Using the spin of an open shell in a 2-RDM bound: 5 electrons in 6 orbitals of the radical [CH]=CCl

The radical C₂H₂Cl (SMILES [CH]=CCl, with its heavy atoms numbered from the left). Bond lengths in Å: C1–C2 1.27. We keep 5 electrons in 6 localized ROHF/def2-SVP orbitals of the doublet, and freeze the other 26. Filled in the mean field: 1 = σ(C1–C2), 2 = p(Cl). Half filled: 3 = sp(C1). Empty: 4 = σ*(C1–C2), 5 = outer σ(C1–C2–Cl), 6 = outer d(Cl). Outer orbitals lie beyond the valence shells.

H = Σ h_pq E_pq + ½ Σ (pq|rs)(E_pq E_rs − δ_qr E_ps), where E_pq = a_p†a_q + b_p†b_q, and a and b annihilate up and down electrons. Our bounds are for this finite model, defined by these rounded integrals, with h_pq = h_qp, (pq|rs) = (qp|rs) = (rs|pq) and all others zero. Repulsion integrals under 10 were replaced by their mean field. All energies are in millihartree.
h11 = −2692, h22 = −1649, h33 = −1758, h44 = −1210, h55 = −1034, h66 = −651, h12 = −3, h13 = 34, h14 = −28, h15 = 179, h16 = −38, h23 = −18, h24 = −28, h25 = 92, h26 = 47, h34 = −26, h35 = 28, h45 = 51, h46 = −23, h56 = 57
(11|11) = 775, (11|22) = 230, (11|33) = 486, (11|44) = 699, (11|55) = 418, (11|66) = 245, (22|22) = 529, (22|33) = 200, (22|44) = 235, (22|55) = 288, (22|66) = 533, (33|33) = 547, (33|44) = 482, (33|55) = 334, (33|66) = 213, (44|44) = 690, (44|55) = 396, (44|66) = 250, (55|55) = 328, (55|66) = 296, (66|66) = 563
(13|13) = 47, (14|14) = 137, (15|15) = 53, (25|25) = 26, (26|26) = 108, (34|34) = 30, (35|35) = 15, (45|45) = 20, (56|56) = 19
(11|12) = 14, (11|13) = −26, (11|15) = −132, (11|16) = 27, (11|23) = 11, (11|24) = 16, (11|25) = −35, (11|26) = −11, (11|34) = 23, (11|56) = −37, (22|13) = −19, (22|14) = −21, (22|23) = −17, (22|24) = −15, (22|26) = −14, (22|35) = −16, (22|45) = −10, (22|56) = 54, (33|12) = 10, (33|13) = 32, (33|14) = 81, (33|15) = −46, (33|16) = 10, (33|23) = 14, (33|24) = 11, (33|25) = −21, (33|26) = −10, (33|36) = 18, (33|56) = −29, (44|12) = 12, (44|13) = −23, (44|15) = −112, (44|16) = 24, (44|23) = 11, (44|24) = 16, (44|25) = −34, (44|34) = 16, (44|56) = −32, (55|15) = −33, (55|25) = −16, (66|13) = −18, (66|14) = −22, (66|23) = −18, (66|24) = −15, (66|26) = −23, (66|35) = −15, (66|45) = −10, (66|56) = 57
(13|14) = 16, (13|34) = 23, (14|34) = −16, (14|36) = 12, (14|45) = −33, (15|16) = −10, (25|26) = 15

How cheaply can we narrow the window on the energy E of the lowest doublet, and how much comes from its spin alone? The variational 2-RDM (two-electron reduced density matrix) lower bound, or bootstrap, is a semidefinite program. Its unknowns are the one- and two-body moments (expectation values), and it minimizes ⟨H⟩ under conditions that the true state meets. The moments that it finds, the minimizer, need not be those of any state. They can be taken real, and averaged over spin rotations. For an open shell, averaging over rotations makes the program smaller but the bound weaker. We start with the sum rules ⟨N⟩ = 5, ⟨E_pq N⟩ = 5⟨E_pq⟩ and ⟨S²⟩ = ¾, and with ⟨O†O⟩ ≥ 0 for every O that removes two electrons (the P condition), adds two (Q) or moves one (G). Our plan from the start is to take the state with Sz = S in place of the average over rotations. In the first step we compare that with some cheap conditions, and then we set a target for the gap. At each later step we try further conditions, going on to larger ones, up to a limit, if none gains much. We shortlist them by their results, and from that list keep the cheapest that meets the target, or else the cheapest that gains at least half as much as the best.

For orbital 1, say, α1 = a1†a1, β1 = b1†b1, α1′ = 1 − α1, n1 = E11, m1 = 2 − n1, q1 = n1 − 1, S1 is its spin, and z1 and s1 project on zero and single occupation. A configuration lists the number of electrons in each orbital. The upper bound comes from a truncated configuration-interaction (CI) trial state, here CISD (up to two electrons moved from 221000), at −6905.588. Its main configurations, with their weights rounded down, are 221000 99.3%, 201002 0.25%, 021200 0.22%, 121100 0.04%, 021020 0.03%. We build several such states with the help of full CI, which is affordable here, and pick one with a small error. Full CI also guides the search, by showing how much is left to gain. Numbers are computed in floating point unless they are called proved. Proved bounds are rounded outwards. Unproved energies and gains can be off by 1 in their last digit, as we round them so that they add up. Working uses the printed numbers, an expectation value given without working uses the unrounded moments, and a 0 may be a small number rounded.

Step 1. P, Q and G give −6907.328, which leaves a gap of 1.740. We show a few of the moments, rounded, in units of 10⁻⁵. We mostly pick ones that differ a lot from the trial state's, or that a test below depends on.
moment | meaning | trial state | minimizer
z1 | σ(C1–C2) empty | 265 | 315
m1m2 | holes in σ(C1–C2) times holes in p(Cl) | 0 | 585
m2n4 | holes in p(Cl) times electrons in σ*(C1–C2) | 0 | 522
S2·S3 | spin correlation of p(Cl) and sp(C1) | 0 | 20
S3·S6 | spin correlation of sp(C1) and outer d(Cl) | 0 | 82
E41 | an electron from σ(C1–C2) to σ*(C1–C2) | 50 | 40
E31E43 | electrons from σ(C1–C2) to sp(C1) and from sp(C1) to σ*(C1–C2) | −2848 | −5458
Against the trial state, the minimizer changes the terms of H that move no electrons by +2.10. Among the others, it saves most on moving an electron from σ(C1–C2) to σ*(C1–C2) (−1.24), then a pair from σ(C1–C2) to outer σ(C1–C2–Cl) (−0.74), then two electrons from σ(C1–C2) and sp(C1) to σ*(C1–C2) and outer d(Cl) (−0.64).

In this step we search separately for inequalities that involve the total spin, and reserve up to two numbered tests for them, even if other kinds of test promise more. To find the other numbered tests, we scan thousands of simple inequalities and equations at the minimizer, and pick a few that it breaks, favouring short ones with a large estimated gain. For contrast, we sometimes add one that it meets.

(1) While sp(C1) holds one electron, the other orbitals have spin 0 or 1, to make ½ in all. Then S3·S = ½(S² + S3² − (S − S3)²) is ¾ or −¼. So S3·S ≤ ¾ s3.
⟨S3·S⟩ = ⟨¾ s3 + S1·S3 + S2·S3 + S3·S4 + S3·S5 + S3·S6⟩ = ¾(99869) + (−43) + 20 + (−33) + 12 + 82 ≈ 74940
⟨¾ s3 − S3·S⟩ = ¾(99869) − 74940 ≈ −38, which is impossible. The trial state gives 49. Mixing in 38/87 ≈ 44% of the trial state would repair it, so alone it can close at most that much of the gap.

(2) Let T = S1 + S3, the spin of σ(C1–C2) and sp(C1), and R = S − T. They must couple to spin ½, so T·S = ½(S² + T² − R²) is 0 if T² = 0, and otherwise has these ranges: T² = ¾, −¼ to ¾; T² = 2, −½ to 1. So T² − T·S ≥ 0.
⟨T·R⟩ = ⟨S1·S2 + S1·S4 + S1·S5 + S1·S6 + S2·S3 + S3·S4 + S3·S5 + S3·S6⟩ = 1 + (−1) + 1 + (−1) + 20 + (−33) + 12 + 82 = 81
With T·S = T² + T·R, ⟨T² − T·S⟩ = ⟨−T·R⟩ = −81, which is impossible. The trial state gives 14.2. So alone it can close at most 81/95.2 ≈ 85% of the gap.

Erdahl's T2 condition is ⟨O†O + OO†⟩ ≥ 0 for any sum O of products of a creator followed by two annihilators. The three-body terms cancel.
(3) This tests the amplitude for moving an electron from σ(C1–C2) to σ*(C1–C2) with the T2 operators u = b1†a1a4 and v = b3†a1a3, writing (u,v) for ⟨u†v + vu†⟩.
(u,u) = ⟨α1β1′α4 + α1′β1α4′⟩ = ⟨½ m1 − z1 + ⅔ S1·S4⟩ = ½(636) − 315 + ⅔(−1) ≈ 2.3
(v,v) = ⟨α1α3β3′ + α1′α3′β3⟩ = ⟨½ s3 + ⅔ S1·S3⟩ = ½(99869) + ⅔(−43) ≈ 49906
(u,v) = ⟨−a4†b3†b1a3⟩ = ⟨−⅙ E41 − ⅙ E41q3 − ⅓ E31E43⟩ = −⅙(40) − ⅙(−11) − ⅓(−5458) = 1814.5
For O = 20u − v, (O,O) = 400(2.3) + 49906 − 40(1814.5) = −21754, which is impossible. The trial state gives 26885.

T1 is like T2, but for products of three annihilators. T2′ extends T2 by letting each of its two squares add its own single annihilators, on any of the same orbitals, to O. Braces limit O to some orbitals. Three sets in braces give the orbitals for each of O's three factors.
A condition's cost is its number of Lagrange multipliers: one for an equation or inequality, and r(r + 1)/2 for each spin block with r rows, which makes 2034 for P, Q and G. Its least eigenvalue is that of its matrix at the current minimizer, in the moments' units, with a row for each distinct product of operators. Its gain is the rise in the bound when we add it and solve again.
Instead of averaging over rotations, we can take the member |ψ⟩ of the multiplet with Sz = S. Its up and down moments are then separate unknowns, the sum rules say that N↑ − 3, N↓ − 2 and S₊ = Σ a_p†b_p annihilate it, and each block has one change in Sz instead of one spin.
To search for good orbitals for a type of condition, we estimate the gains of many choices, solve with up to three of the most promising, and list the best. Other candidates may just take the orbitals of a numbered test. In all we solve with 15 conditions, and list 9.
condition | cost | least eigenvalue | gain
(1) alone | 1 | – | 0.018
(2) alone | 1 | – | 0.031
(1) for every choice of orbitals | 6 | – | 0.035
(2) for every choice of orbitals | 15 | – | 0.051
T2′ on {1,3,4}†{1,3}{1,4} | 423 | −195 | 1.151
T2 on {1,3,4} | 423 | −201 | 1.145
T2′ on {1,3,4} | 606 | −201 | 1.180
T1 on {1,3,4,5,6} | 875 | −145 | 0.944
P, Q and G for Sz = S | 5772 | – | 1.342
Taking Sz = S gains most in this table, but we put a low cap on the others' cost. Adding all of T1 instead would gain 1.097 at a cost of 2695. As planned, we take Sz = S from now on, and the gap falls to 0.398. We set a target of 0.1.

Step 2.
moment | meaning | trial state | minimizer
m1m2 | holes in σ(C1–C2) times holes in p(Cl) | 0 | 381
m2n5 | holes in p(Cl) times electrons in outer σ(C1–C2–Cl) | 92 | 241
α2 − β2 | spin density of p(Cl) | 1 | 58
α3 − β3 | spin density of sp(C1) | 99909 | 99863
E51² | a pair from σ(C1–C2) to outer σ(C1–C2–Cl) | −3763 | −4215

The negative eigenvalues of the whole T1 matrix, over spin orbitals, add up to −643 in those units, with most weight on products of the orbitals 145 (12%), 134 (11%), 256 (8%) and 144 (8%). Those of T2 add up to −3701, led by 1†14 (5%), 5†14 (4%), 1†13 (4%) and 4†14 (4%).

(4) X = α5 + α6 − α2′ takes integer values, so X(X − 1) ≥ 0.
⟨½X(X − 1)⟩ = ⟨α2′ − α2′α5 − α2′α6 + α5α6⟩ = 295 − 52 − 268 + 13 = −12, which is impossible. The trial state gives 0.1.

(5) In a doublet, the spins of σ(C1–C2) and σ*(C1–C2) are correlated equally along every axis, since 3 S1z S4z − S1·S4 has spin 2, which can't couple ½ to ½.
⟨3 S1z S4z − S1·S4⟩ = ⟨−½ α1′α4 + ½ β1′α4 + ½ α1′β4 + a1†b4†b1a4 − ½ β1′β4⟩ = −½(261) + ½(273) + ½(230) + (−8) − ½(245) = −9.5, which is impossible.

We can ask that a few orbitals have a positive reduced density matrix, with only the electron numbers and spins that the other orbitals can complete. Its higher moments are new unknowns, shared with any other condition on those orbitals. Spin-resolved P, Q and G count only the part of O|ψ⟩ whose spin equals its Sz = M ≥ 0. With O′ = [S₊, O] and O″ = [S₊, O′], its squared norm is ⟨O†O⟩ − ⟨O′†O′⟩/(2M + 2) + ⟨O″†O″⟩/(2(2M + 2)(2M + 3)). The quadrupole sum rules say that all two-body operators of spin 2 have zero expectation in a doublet.
We solve with 14 conditions, and list 10.
condition | cost | least eigenvalue | gain
(4) alone | 1 | – | 0.027
T2 on {1,3} | 116 | −4.8 | 0.005
quadrupole sum rules | 120 | – | 0.090
T1 on {4}{1,3,5}{1,4,5} | 222 | −21 | 0.096
T1 on {1,4,5,6} | 620 | −26 | 0.162
density matrices of {1,3,4}, {1,4,5} and {2,5,6} | 654 | – | 0.206
T2 on {1,3,4,6}†{1}{3,4} | 672 | −21 | 0.134
spin-resolved Q | 786 | −11 | 0.017
spin-resolved P | 786 | −7.4 | 0.014
spin-resolved G | 3294 | −43 | 0.133
We keep T1 on {1,4,5,6}, and the gap falls to 0.236.

Step 3. The unit is now 10⁻⁶.
moment | meaning | trial state | minimizer
z1 | σ(C1–C2) empty | 2653 | 2720
m1m2 | holes in σ(C1–C2) times holes in p(Cl) | 1 | 2802
α2 − β2 | spin density of p(Cl) | 9 | 299
α3 − β3 | spin density of sp(C1) | 999089 | 998743
E51² | a pair from σ(C1–C2) to outer σ(C1–C2–Cl) | −37633 | −40104

The negative eigenvalues of T1 add up to −4605, led by 134 (10%), 256 (8%), 145 (8%) and 225 (6%). Those of T2 add up to −26191, led by 4†14 (3%), 6†26 (3%), 1†13 (3%) and 1†14 (3%).

(6) In a doublet, the spins of sp(C1) and σ*(C1–C2) are correlated equally along every axis, since S3·S4 − 3 S3z S4z has spin 2, which can't couple ½ to ½.
⟨S3·S4 − 3 S3z S4z⟩ = ⟨−½ α3α4 + ½ β3α4 + ½ α3β4 − a3†b4†b3a4 − ½ β3β4⟩ = −½(2358) + ½(434) + ½(2252) − 198 − ½(12) = −40, which is impossible.

(7) X = α1′ + β3 + β4 − β1′ takes integer values, so X(X − 1) ≥ 0.
⟨½X(X − 1)⟩ = ⟨β1′ − α1′β1′ + α1′β3 − β1′β3 + α1′β4 − β1′β4 + β3β4⟩ = 3188 − 2720 + 220 − 581 + 2244 − 2422 + 12 = −59, which is impossible. The trial state gives 0.8.

We solve with 14 conditions, and list 10.
condition | cost | least eigenvalue | gain
(7) alone | 1 | – | 0.004
T1 on {2,5,6} | 92 | −128 | 0.019
T2 on {5,6} | 116 | −39 | 0.001
quadrupole sum rules | 120 | – | 0.030
density matrix of {1,3,4} | 218 | – | 0.052
density matrices of {1,3,4} and {2,5,6} | 436 | – | 0.070
T2 on {1,4}†{1,4}{3,4} | 462 | −73 | 0.036
spin-resolved Q | 786 | −65 | 0.006
spin-resolved P | 786 | −46 | 0.004
spin-resolved G | 3294 | −236 | 0.059
We keep the density matrix of {1,3,4}, and the gap falls to 0.184.

Step 4.
moment | meaning | trial state | minimizer
m1m2 | holes in σ(C1–C2) times holes in p(Cl) | 1 | 3191
m2n5 | holes in p(Cl) times electrons in outer σ(C1–C2–Cl) | 924 | 1858
α2 − β2 | spin density of p(Cl) | 9 | 179
α3 − β3 | spin density of sp(C1) | 999089 | 998842
E62² | a pair from p(Cl) to outer d(Cl) | −100306 | −101265
Against the trial state, the minimizer changes the terms of H that move no electrons by +0.413. Among the others, it saves most on moving a pair from p(Cl) to outer d(Cl) (−0.104), then two electrons from σ(C1–C2) and sp(C1) to σ*(C1–C2) and outer d(Cl) (−0.091), then a pair from σ(C1–C2) to σ*(C1–C2) (−0.090).

The negative eigenvalues of T1 add up to −4549, led by 256 (8%), 225 (7%), 223 (6%) and 134 (6%). Those of T2 add up to −27988, led by 6†26 (4%), 4†14 (3%), 2†36 (3%) and 2†26 (3%).

(8) This tests the amplitude for moving an electron from outer σ(C1–C2–Cl) to outer d(Cl) with the T1 operators u = a2a5b6 and v = a2a6b6.
(u,u) = ⟨α2α5β6 + α2′α5′β6′⟩ = ⟨α2′ − α2′α5 − α2′β6 + α5β6⟩ = 2903 − 407 − 2636 + 139 = −1, which is already impossible
(v,v) = ⟨α2α6β6 + α2′α6′β6′⟩ = ⟨α2′ − α2′α6 − α2′β6 + α6β6⟩ = 2903 − 2678 − 2636 + 2582 = 171
(u,v) = ⟨−a6†a5α2′ + a6†a5β6⟩ = −511 + 369 = −142
For O = 2u + v, (O,O) = 4(−1) + 171 + 4(−142) = −401, which is impossible. The trial state gives 57.

We solve with 18 conditions, and list 12. From a long list like this one we also drop some at random, but never the best of all.
condition | cost | least eigenvalue | gain
(8) with any coefficients | 3 | −81 | 0.002
T2 on {5,6} | 116 | −55 | 0.001
quadrupole sum rules | 120 | – | 0.007
density matrix of {2,5,6} | 218 | – | 0.018
T2 on {1,2,3,4,5,6}†{2}{6} | 384 | −144 | 0.006
T1 on {2,3,5,6} | 620 | −322 | 0.020
T1 on {1,2,5,6} | 620 | −133 | 0.020
spin-resolved P | 786 | −46 | 0.002
spin-resolved Q | 786 | −3.8 | 0.001
density matrices of {1,2,6}, {1,5,6}, {2,5,6} and {3,5,6} | 872 | – | 0.040
T1 on {1,3,5}{3,4,5}{1,3,5,6} | 1832 | −191 | 0.048
spin-resolved G | 3294 | −218 | 0.019
We keep the density matrices of {1,2,6}, {1,5,6}, {2,5,6} and {3,5,6}, and the gap falls to 0.144.

Step 5.
moment | meaning | trial state | minimizer
m2n4 | holes in p(Cl) times electrons in σ*(C1–C2) | 3 | 662
m2n5 | holes in p(Cl) times electrons in outer σ(C1–C2–Cl) | 924 | 1340
α2 − β2 | spin density of p(Cl) | 9 | 171
α3 − β3 | spin density of sp(C1) | 999089 | 998875
E62² | a pair from p(Cl) to outer d(Cl) | −100306 | −101138

The negative eigenvalues of T1 add up to −2893, led by 124 (12%), 134 (8%), 125 (7%) and 336 (7%).

(9) An orbital that is empty or doubly occupied acts as a spin ½ (Anderson's pseudospin), which adding a pair flips. W = ¼[(n2 − 1)(n3 − 1) − (E23² + E32²)] is a product of the pseudospins of p(Cl) and sp(C1). It is ¼ or −¾ if neither is singly occupied, and otherwise 0. So W ≤ ¼(1 − s3).
⟨¼(1 − s3) − W⟩ = ⟨½ − ¼ α2′ − ¼ β2′ − ½ α3 − ½ β3 + ¼ α2′α3 + ¼ β2′α3 + ¼ α2′β3 + ¼ β2′β3 + ½ α3β3 + a3†b3†b2a2⟩ = 500000 − ¼(2888) − ¼(3059) − ½(999437) − ½(562) + ¼(2695) + ¼(2803) + ¼(37) + ¼(175) + ½(208) + (−2) ≈ 43, so it holds. The trial state gives 87.

(10) This tests the amplitude for moving an electron from σ(C1–C2) to outer σ(C1–C2–Cl) with the T1 operators u = b2a5a6 and v = a1b2a6.
(u,u) = ⟨β2α5α6 + β2′α5′α6′⟩ = ⟨β2′ − β2′α5 − β2′α6 + α5α6⟩ = 3059 − 419 − 2642 + 16 = 14
(v,v) = ⟨α1β2α6 + α1′β2′α6′⟩ = ⟨α6 + α1′β2′ − α1′α6 − β2′α6⟩ = 2659 + 191 − 54 − 2642 = 154
(u,v) = ⟨a5†a1β2′ − a5†a1α6⟩ = 76 − 2 = 74
For O = 3u − v, (O,O) = 9(14) + 154 − 6(74) = −164, which is impossible. The trial state gives 126.

We solve with 17 conditions, and list 12.
condition | cost | least eigenvalue | gain
(9) for every choice of orbitals | 30 | – | 0.000
T1 on {2}{6}{1,5} | 48 | −22 | 0.001
quadrupole sum rules | 120 | – | 0.009
density matrix of {2,4,5} | 218 | – | 0.017
T1 on {1,2,5,6} | 620 | −27 | 0.003
T1 on {1,2,3,4} | 620 | −160 | 0.008
spin-resolved Q | 786 | −8.6 | 0.002
spin-resolved P | 786 | −34 | 0.002
density matrices of {1,2,5}, {1,4,6}, {2,3,6} and {2,4,5} | 872 | – | 0.044
T1 on {1,3}{1,4,5,6}{3,4,5,6} | 1812 | −139 | 0.048
T1 on {1,3,5}{3,4,5}{1,3,5,6} | 1832 | −117 | 0.039
spin-resolved G | 3294 | −93 | 0.011
The last addition has cut the gain of T1 on {1,2,5,6} from 0.020 to 0.003. We keep the density matrices of {1,2,5}, {1,4,6}, {2,3,6} and {2,4,5}, and the gap falls to 0.100.

That meets the target, to these digits. All three spin-resolved conditions and the quadrupole sum rules, in place of our additions, would leave 0.235. Leaving out each addition in turn would lose 0.018, 0.025, 0.050 and 0.044. For comparison, P, Q and G for Sz = S would leave 0.056 with all of T1 at a cost of 8610, or 0.046 with all of T2′ at a cost of 109632.

For the conditions that we kept, the Lagrange multipliers write H as a constant plus terms with nonnegative expectation values (a sum-of-squares certificate, too long to print). Rounding them and the trial state, checking in exact arithmetic and rounding the result outwards proves −6905.689 ≤ E ≤ −6905.588. Strictly, that window is slightly wider than the target.
Evaluating the certificate in the trial state shows where the remaining gap is, rounded so as to add up: 0.012 in P, 0.015 in Q, 0.032 in G, 0.005 in T1 on {1,4,5,6}, 0.003 in the density matrix of {1,3,4}, 0.020 in the density matrices of {1,2,6}, {1,5,6}, {2,5,6} and {3,5,6} and 0.013 in the density matrices of {1,2,5}, {1,4,6}, {2,3,6} and {2,4,5}. Full CI gives −6905.634, so 0.046 of the gap is the trial state's own error.